Local energies for the quantum Fredrickson–Andersen model on the complete bipartite graph of 2 + 4 sites

The bonds ⟨ij⟩ are 1–3, 1–4, 1–5, 1–6, 2–3, 2–4, 2–5, 2–6. Each site is 0 or 1 (excited, at energy δ), and at least one is excited. A site flips with amplitude −g times its number of excited neighbours. Enclose the lowest eigenvalue E₀ for
  (a) g = 2; δ = 3
  (b) g = 1; δ = 1

Bounds are rounded outwards (lower ones down, upper ones up). Percentages come from the rounded numbers as printed.

(a) No off-diagonal element is positive, so by Perron–Frobenius some ground state is nonnegative and has every symmetry. Up to the site permutations (3 4 5 6), (1 2) and (3 4), the amplitudes (with their weights) are ψ₁ on 100000 (2), ψ₂ on 001000 (4), ψ₃ on 110000 (1), ψ₄ on 101000 (8), ψ₅ on 001100 (6), ψ₆ on 111000 (4), ψ₇ on 101100 (12), ψ₈ on 001110 (4), ψ₉ on 111100 (6), ψ₁₀ on 101110 (8), ψ₁₁ on 001111 (1), ψ₁₂ on 111110 (4), ψ₁₃ on 101111 (2), ψ₁₄ on 111111 (1). The weight w counts the configurations that share an amplitude. H is symmetric for the squared norm Σ wψ², and ⟨H⟩ = Σ wψ(Hψ)/Σ wψ². On the amplitudes, H acts as
  (Hψ)₁ = 3ψ₁ − 8ψ₄
  (Hψ)₂ = 3ψ₂ − 4ψ₄
  (Hψ)₃ = 6ψ₃ − 16ψ₆
  (Hψ)₄ = −2ψ₁ − 2ψ₂ + 6ψ₄ − 2ψ₆ − 6ψ₇
  (Hψ)₅ = 6ψ₅ − 8ψ₇
  (Hψ)₆ = −4ψ₃ − 4ψ₄ + 9ψ₆ − 12ψ₉
  (Hψ)₇ = −4ψ₄ − 4ψ₅ + 9ψ₇ − 4ψ₉ − 4ψ₁₀
  (Hψ)₈ = 9ψ₈ − 12ψ₁₀
  (Hψ)₉ = −8ψ₆ − 8ψ₇ + 12ψ₉ − 8ψ₁₂
  (Hψ)₁₀ = −6ψ₇ − 6ψ₈ + 12ψ₁₀ − 6ψ₁₂ − 2ψ₁₃
  (Hψ)₁₁ = 12ψ₁₁ − 16ψ₁₃
  (Hψ)₁₂ = −12ψ₉ − 12ψ₁₀ + 15ψ₁₂ − 4ψ₁₄
  (Hψ)₁₃ = −8ψ₁₀ − 8ψ₁₁ + 15ψ₁₃ − 8ψ₁₄
  (Hψ)₁₄ = −16ψ₁₂ − 16ψ₁₃ + 18ψ₁₄
The row sums are −5, −1, −10, −6, −2, −11, −7, −3, −12, −8, −4, −13, −9, −14, so E₀ ≥ −14 (Gershgorin).

For any positive ψ, the lowest level is a weighted average of the entry-by-entry ratios Hψ/ψ, as the overlap of ψ with that nonnegative ground state shows. So the least ratio is a lower bound (Barta), while ⟨H⟩ is an upper bound. ψ = (2, 1, 5, 3, 2, 5, 3, 2, 5, 3, 3, 5, 4, 6) gives Hψ = (−18, −9, −50, −16, −12, −47, −25, −18, −44, −32, −28, −45, −36, −36), with ratios of about −9, −9, −10, −5.33, −6, −9.4, −8.33, −9, −8.8, −10.67, −9.33, −9, −9, −6. The least gives E₀ ≥ −32/3 ≥ −10.6667, and ⟨H⟩ = (−72 − 36 − 250 − 384 − 144 − 940 − 900 − 144 − 1320 − 768 − 84 − 900 − 288 − 216)/(8 + 4 + 25 + 72 + 24 + 100 + 108 + 16 + 150 + 72 + 9 + 100 + 32 + 36) = −3223/378 ≤ −8.5264.

ψ = (5, 3, 17, 7, 5, 16, 9, 8, 16, 11, 10, 17, 13, 18) gives Hψ = (−41, −19, −154, −60, −42, −144, −75, −60, −144, −98, −88, −141, −117, −156), with ratios of about −8.2, −6.33, −9.06, −8.57, −8.4, −9, −8.33, −7.5, −9, −8.91, −8.8, −8.29, −9, −8.67. The least gives E₀ ≥ −154/17 ≥ −9.0589, and ⟨H⟩ = (−410 − 228 − 2618 − 3360 − 1260 − 9216 − 8100 − 1920 − 13824 − 8624 − 880 − 9588 − 3042 − 2808)/(50 + 36 + 289 + 392 + 150 + 1024 + 972 + 256 + 1536 + 968 + 100 + 1156 + 338 + 324) ≤ −8.6784.

Hence −9.0589 ≤ E₀ ≤ −8.6784, a gap of 3.3% of the trial energy's depth below the best unsymmetrized configuration (at 3). Numerically (uncertified) E₀ ≈ −8.6910, so the lower bound has 97% of the slack.

(b) Now
  (Hψ)₁ = ψ₁ − 4ψ₄
  (Hψ)₂ = ψ₂ − 2ψ₄
  (Hψ)₃ = 2ψ₃ − 8ψ₆
  (Hψ)₄ = −ψ₁ − ψ₂ + 2ψ₄ − ψ₆ − 3ψ₇
  (Hψ)₅ = 2ψ₅ − 4ψ₇
  (Hψ)₆ = −2ψ₃ − 2ψ₄ + 3ψ₆ − 6ψ₉
  (Hψ)₇ = −2ψ₄ − 2ψ₅ + 3ψ₇ − 2ψ₉ − 2ψ₁₀
  (Hψ)₈ = 3ψ₈ − 6ψ₁₀
  (Hψ)₉ = −4ψ₆ − 4ψ₇ + 4ψ₉ − 4ψ₁₂
  (Hψ)₁₀ = −3ψ₇ − 3ψ₈ + 4ψ₁₀ − 3ψ₁₂ − ψ₁₃
  (Hψ)₁₁ = 4ψ₁₁ − 8ψ₁₃
  (Hψ)₁₂ = −6ψ₉ − 6ψ₁₀ + 5ψ₁₂ − 2ψ₁₄
  (Hψ)₁₃ = −4ψ₁₀ − 4ψ₁₁ + 5ψ₁₃ − 4ψ₁₄
  (Hψ)₁₄ = −8ψ₁₂ − 8ψ₁₃ + 6ψ₁₄
The row sums are −3, −1, −6, −4, −2, −7, −5, −3, −8, −6, −4, −9, −7, −10, so E₀ ≥ −10.

ψ = (1, 1, 4, 2, 1, 4, 2, 2, 4, 3, 3, 5, 4, 6) gives Hψ = (−7, −3, −24, −8, −6, −24, −14, −12, −28, −19, −20, −29, −28, −36), with ratios of about −7, −3, −6, −4, −6, −6, −7, −6, −7, −6.33, −6.67, −5.8, −7, −6. The least gives E₀ ≥ −7, and ⟨H⟩ = (−14 − 12 − 96 − 128 − 36 − 384 − 336 − 96 − 672 − 456 − 60 − 580 − 224 − 216)/(2 + 4 + 16 + 32 + 6 + 64 + 48 + 16 + 96 + 72 + 9 + 100 + 32 + 36) = −3310/533 ≤ −6.2101.

ψ = (3, 2, 13, 5, 4, 13, 7, 7, 14, 10, 12, 16, 15, 20) gives Hψ = (−17, −8, −78, −29, −20, −81, −45, −39, −88, −65, −72, −104, −93, −128), with ratios of about −5.67, −4, −6, −5.8, −5, −6.23, −6.43, −5.57, −6.29, −6.5, −6, −6.5, −6.2, −6.4. The least gives E₀ ≥ −13/2 = −6.5, and ⟨H⟩ = (−102 − 64 − 1014 − 1160 − 480 − 4212 − 3780 − 1092 − 7392 − 5200 − 864 − 6656 − 2790 − 2560)/(18 + 16 + 169 + 200 + 96 + 676 + 588 + 196 + 1176 + 800 + 144 + 1024 + 450 + 400) ≤ −6.2768.

Hence −6.5 ≤ E₀ ≤ −6.2768, a gap of 3.1% of the trial energy's depth below the best unsymmetrized configuration (at 1). Numerically E₀ ≈ −6.2888, so the lower bound has 95% of the slack.